Barta bounds for the 1sσ level of BBe⁸⁺ at R = 0.25

An electron in ℝ³ has H = −½Δ − 5/r_A − 4/r_B in atomic units, with A and B fixed 0.25 apart. With ξ = (r_A+r_B)/0.25 and η = (r_B−r_A)/0.25, 1sσ is f(ξ)g(η), where f has no node and g has no node. We enclose its energy E without any integral.

Bounds are rounded outwards (lower ones down, upper ones up). Gaps come from the printed bounds.

The atomic ψ = exp(−5r_A) has Hψ/ψ = −25/2 − 4/r_B, which has no floor. With both cusps, exp(−5r_A − 4r_B) has Hψ/ψ = −41/2 − 20cos θ, where AB subtends θ at the electron, so −81/2 ≤ E ≤ −1/2.

For E = −32p², 2r_Ar_B(H−E) acts on fg as the sum of
X = −(ξ²−1)∂² − 2ξ∂ + p²(ξ²−1) − 2.25ξ and Y = −(1−η²)∂² + 2η∂ + p²(1−η²) − 0.25η.
X's lowest eigenvalue α and Y's lowest β grow with p and cancel at 1sσ, so α + β ≥ 0 at some p proves E ≥ −32p². By Barta's inequality they lie within the ranges of Xf/f and Yg/g for positive trial functions.

From below, take p = 0.948, t = (ξ−1)/(ξ+1) in [0,1), and f = (ξ+1)^(0.187) e^(−0.948ξ)h(t). Then Xf/f has the term (1.896×1.187 − 2.25)ξ ≥ 0.000552, and the rest is −0.5416 − 0.0350t − [t(1−t)²h″ + (1 − 5.418t + 0.626t²)h′]/h. Put h = exp(∫v dt) with v = 0.007. That makes the rest
−0.5486 + 0.0029t − 0.0043t² − (5×10⁻⁵)t³,
whose turning and end values are −0.5486 at t = 0, −0.5481 at 0.34 and −0.5500 at 1. Adding the ξ term's 0.000552, α ≥ −0.550.
Put g = exp(∫v dη) with v = 0.148 + 0.301η. Then Yg/g = 0.8987 − 0.25η − 0.8987η² − (1−η²)(0.3229 + 0.0891η + 0.0906η²) + 2η(0.148 + 0.301η)
= 0.5758 − 0.0431η − 0.0644η² + 0.0891η³ + 0.0906η⁴,
whose turning and end values are 0.5560 at η = −1, 0.5559 at −0.98, 0.5815 at −0.25, 0.5549 at 0.49 and 0.6480 at 1. So β ≥ 0.554, α + β ≥ 0.004, and E ≥ −32(0.948)² ≥ −28.76. Here and below, coefficients are shown rounded, but each step and value uses the exact ones.

From above, take p = 0.93, and f = (ξ+1)^(0.2) e^(−0.93ξ)h(t). Then Xf/f has the term (1.86×1.2 − 2.25)ξ ≤ −0.018, and the rest is −0.572 − 0.04t − [t(1−t)²h″ + (1 − 5.32t + 0.6t²)h′]/h. Put h = exp(∫v dt) with v = 0.01. That makes the rest
−0.582 + 0.013t − 0.006t² − 0.0001t³,
which runs from −0.582 at t = 0 to −0.575 at 1. Adding the ξ term's −0.018, α ≤ −0.59.
Put g = exp(∫v dη) with v = 0.13 + 0.28η. Then Yg/g = 0.865 − 0.25η − 0.865η² − (1−η²)(0.297 + 0.073η + 0.078η²) + 2η(0.13 + 0.28η)
= 0.568 − 0.063η − 0.086η² + 0.073η³ + 0.078η⁴,
whose turning and end values are 0.550 at η = −1, 0.578 at −0.30, 0.525 at 0.64 and 0.570 at 1. So β ≤ 0.58, α + β ≤ −0.01, and E ≤ −32(0.93)² ≤ −27.67.

At p = 0.948, α's floor −0.550 becomes −0.576 without the coefficient 0.007. At p = 0.948, β's floor 0.554 becomes 0.35 without the coefficient 0.148 and −0.05 without the coefficient 0.301. Without (ξ+1)^(0.187), Xf/f would fall like −0.354ξ and give no bound.

Tuning p and the polynomials in the two exponents, of the listed degrees in t and η, gives these bounds on E. It starts from a fit to the finite-difference results below. The slack is how far the floors lie under α and β at the true p.
degrees | lower | upper | gap/(−E) | slack under α, β | time
0, 0 | −47.3 | −24.4 | 81% | 0.03, 0.8 | 2 ms
0, 1 | −40.6 | −25.2 | 54% | 0.03, 0.6 | 30 ms
1, 2 | −28.67 | −28.09 | 2.0% | 0.0007, 0.02 | 60 ms
1, 3 | −28.51 | −28.27 | 0.84% | 0.0007, 0.007 | 60 ms
2, 4 | −28.418 | −28.391 | 0.095% | 2×10⁻⁵, 0.001 | 50 ms
3, 6 | −28.4041 | −28.4030 | 0.0039% | 1×10⁻⁶, 4×10⁻⁵ | 60 ms
4, 8 | −28.403606 | −28.403572 | 0.00012% | <10⁻⁶, 1×10⁻⁶ | 80 ms

Finite differences, uncertified, give E ≈ −28.4036 and α = −β ≈ −0.5671. At degree 2, the best Yg/g touches its floor at −0.98 (weight 0.21) and 0.49 (weight 0.79), the weights being the Lagrange multipliers of the search for the highest floor. As a distribution these have ⟨η⟩ = 0.18 and ⟨η²⟩ = 0.39, against the true 0.10 and 0.36.